Testing a local energy checked on a grid for a linear rotor in an axial field

(a) A linear rotor has H = L² + V with V = 4 cos²θ + 2 cos³θ, in units of its rotational constant. E₀ is its lowest energy with L_z = 2. Writing ψ = f(θ) sin²θ e^(2iϕ) turns H into −∇² + V on f, where ∇²f = f″ + 5f′ cot θ, with weight sin⁵θ, and V gains the constant 6. With c = cos θ ∈ [−1, 1] and the constant 6 included, V = 2c³ + 4c² + 6. Let C be the least value of Hξ/ξ at c = −1, 0 and 1, where ξ > 0 stands for f and has −ξ′/ξ = (−c²/4 − c/2) sin θ. Prove or refute the claim E₀ ≥ C.
(b) As in (a), with V = 4 cos²θ + 16 cos³θ (which becomes 16c³ + 4c² + 6) and −ξ′/ξ = −2c² sin θ.

Bounds are rounded outwards (lower ones down, upper ones up). Gaps and percentages come from the rounded numbers as printed.

(a) The local energy is 2c³ + 4c² + 6 + (−2c³ − 7c²/2 + c/2 + 1/2) − (−c⁶/16 − c⁵/4 − 3c⁴/16 + c³/4 + c²/4) = c⁶/16 + c⁵/4 + 3c⁴/16 − c³/4 + c²/4 + c/2 + 13/2, with the values
  c = −1: 1/16 − 1/4 + 3/16 + 1/4 + 1/4 − 1/2 + 13/2 = 13/2
  c = 0: 13/2
  c = 1: 1/16 + 1/4 + 3/16 − 1/4 + 1/4 + 1/2 + 13/2 = 15/2
so C = 13/2 = 6.5. But at c = −1/2 it is 1/1024 − 1/128 + 3/256 + 1/32 + 1/16 − 1/4 + 13/2 = 6501/1024, which is lower, so Barta's inequality with ξ does not give C.

For real W(θ), integrating ‖f′ + Wf‖² by parts gives H = A†A + U, with A = d/dθ + W and U = V + div W − W², where div W = W′ + 5W cot θ. As A†A ≥ 0, E₀ ≥ inf U, and a number lies under U if the difference can be written with no negative term. With W = (kc² + bc + a) sin θ, U = k²c⁶ + 2bkc⁵ + (2ak + b² − k²)c⁴ + (2ab − 2bk + 8k + 2)c³ + (a² − 2ak − b² + 7b + 4)c² + (−2ab + 6a − 2k)c − a² − b + 6, and inf U is largest near a = −0.0657, b = −0.536 and k = −0.233. For W = (−9c²/40 − 21c/40 − 1/16) sin θ,
  div W = −9c³/5 − 147c²/40 + 3c/40 + 21/40 and W² = −81c⁶/1600 − 189c⁵/800 − 81c⁴/320 + 273c³/1600 + 1919c²/6400 + 21c/320 + 1/256
  U = 81c⁶/1600 + 189c⁵/800 + 81c⁴/320 + 47c³/1600 + 161c²/6400 + 3c/320 + 8347/1280
  U − 163/25 = (9/448)(c + 7/30)² + (15463/363200)c²(c + 227/658)² + c⁴(c + 1)(81c/1600 + 297/1600) + 9053c⁴/363200 ≥ 0
so E₀ ≥ 163/25 = 6.52. That exceeds C, so the claim is true here.

Upper bound. The mean energy of any trial state is at least E₀. Take f = 1 − c/5, so that f′ = (1/5) sin θ. Averaging over the normalized measure, ⟨cⁿ⁺²⟩/⟨cⁿ⟩ = (n + 1)/(n + 7) and odd moments vanish, so ⟨c²⟩ = 1/7 and ⟨c⁴⟩ = 1/21. Then
  norm = ⟨c²/25 − 2c/5 + 1⟩ = 1/175 + 1 = 176/175
  kinetic = ⟨−c²/25 + 1/25⟩ = −1/175 + 1/25 = 6/175
  potential = ⟨2c⁵/25 − 16c⁴/25 + 2c³/5 + 106c²/25 − 12c/5 + 6⟩ = −16/525 + 106/175 + 6 = 3452/525
and E₀ ≤ (6/175 + 3452/525)/(176/175) = 1735/264 < 6.5720.

A more flexible state does better. Take f = 1 − c/12 − c²/4, so that f′ = (c/2 + 1/12) sin θ. With ⟨c⁶⟩ = 5/231 as well,
  norm = ⟨c⁴/16 + c³/24 − 71c²/144 − c/6 + 1⟩ = 1/336 − 71/1008 + 1 = 235/252
  kinetic = ⟨−c⁴/4 − c³/12 + 35c²/144 + c/12 + 1/144⟩ = −1/84 + 5/144 + 1/144 = 5/168
  potential = ⟨c⁷/8 + c⁶/3 − 59c⁵/72 − 139c⁴/72 + 19c³/12 + 25c²/24 − c + 6⟩ = 5/693 − 139/1512 + 25/168 + 6 = 50429/8316
and E₀ ≤ (5/168 + 50429/8316)/(235/252) < 6.5347.

So 6.5200 ≤ E₀ ≤ 6.5347, a gap of 0.22% of the height above the bottom of the well. Numerically (uncertified) E₀ ≈ 6.53422. On the same scale the lower bound misses it by 0.22%, and the upper bounds 6.5720 and 6.5347 by 0.58% and 0.0073%. C = 6.5 lies below the numerical E₀ by 0.52% of that scale.

(b) The local energy is 16c³ + 4c² + 6 + (4c − 16c³) − (4c⁴ − 4c⁶) = 4c⁶ − 4c⁴ + 4c² + 4c + 6, with the values
  c = −1: 4 − 4 + 4 − 4 + 6 = 6
  c = 0: 6
  c = 1: 4 − 4 + 4 + 4 + 6 = 14
so C = 6. But at c = −1/2 it is 1/16 − 1/4 + 1 − 2 + 6 = 77/16, which is lower, so Barta's inequality with ξ does not give C.

Take f = 1 − c/2 + c²/4 − c³/2, so that f′ = (3c²/2 − c/2 + 1/2) sin θ. Averaging over the normalized measure, ⟨cⁿ⁺²⟩/⟨cⁿ⟩ = (n + 1)/(n + 7) and odd moments vanish, so ⟨c²⟩ = 1/7, ⟨c⁴⟩ = 1/21, ⟨c⁶⟩ = 5/231 and ⟨c⁸⟩ = 5/429. Then
  norm = ⟨c⁶/4 − c⁵/4 + 9c⁴/16 − 5c³/4 + 3c²/4 − c + 1⟩ = 5/924 + 3/112 + 3/28 + 1 = 4211/3696
  kinetic = ⟨−9c⁶/4 + 3c⁵/2 + c⁴/2 − c³ + 3c²/2 − c/2 + 1/4⟩ = −15/308 + 1/42 + 3/14 + 1/4 = 29/66
  potential = ⟨4c⁹ − 3c⁸ + 8c⁷ − 65c⁶/4 + 11c⁵/2 − 77c⁴/8 + 9c³/2 + 17c²/2 − 6c + 6⟩ = −5/143 − 325/924 − 11/24 + 17/14 + 6 = 51005/8008
and E₀ ≤ (29/66 + 51005/8008)/(4211/3696) < 5.976. That is less than C, so the claim is false.

A valid lower bound. With W = (bc² + a) sin θ, U = b²c⁶ + (2ab − b²)c⁴ + (8b + 16)c³ + (a² − 2ab + 4)c² + (6a − 2b)c + 6 − a², and inf U is largest near a = −0.466 and b = −1.59. For W = (−8c²/5 − 1/2) sin θ,
  div W = c/5 − 64c³/5 and W² = −64c⁶/25 + 24c⁴/25 + 27c²/20 + 1/4
  U = 64c⁶/25 − 24c⁴/25 + 16c³/5 + 53c²/20 + c/5 + 23/4
  U − 229/40 = (2/5)(c + 1/4)² + c²(c + 3/4)²[(64/25)(c − 3/4)² + 48/25] + c²(8c/25 + 9/25) ≥ 0
so E₀ ≥ 229/40 = 5.725.

So 5.725 ≤ E₀ ≤ 5.976, a gap of 1.4% of the height above the bottom of the well (17.9). Numerically (uncertified) E₀ ≈ 5.9486. On the same scale the lower bound misses it by 1.2%, and the upper by 0.15%. C = 6 lies above the numerical E₀ by 0.29% of that scale.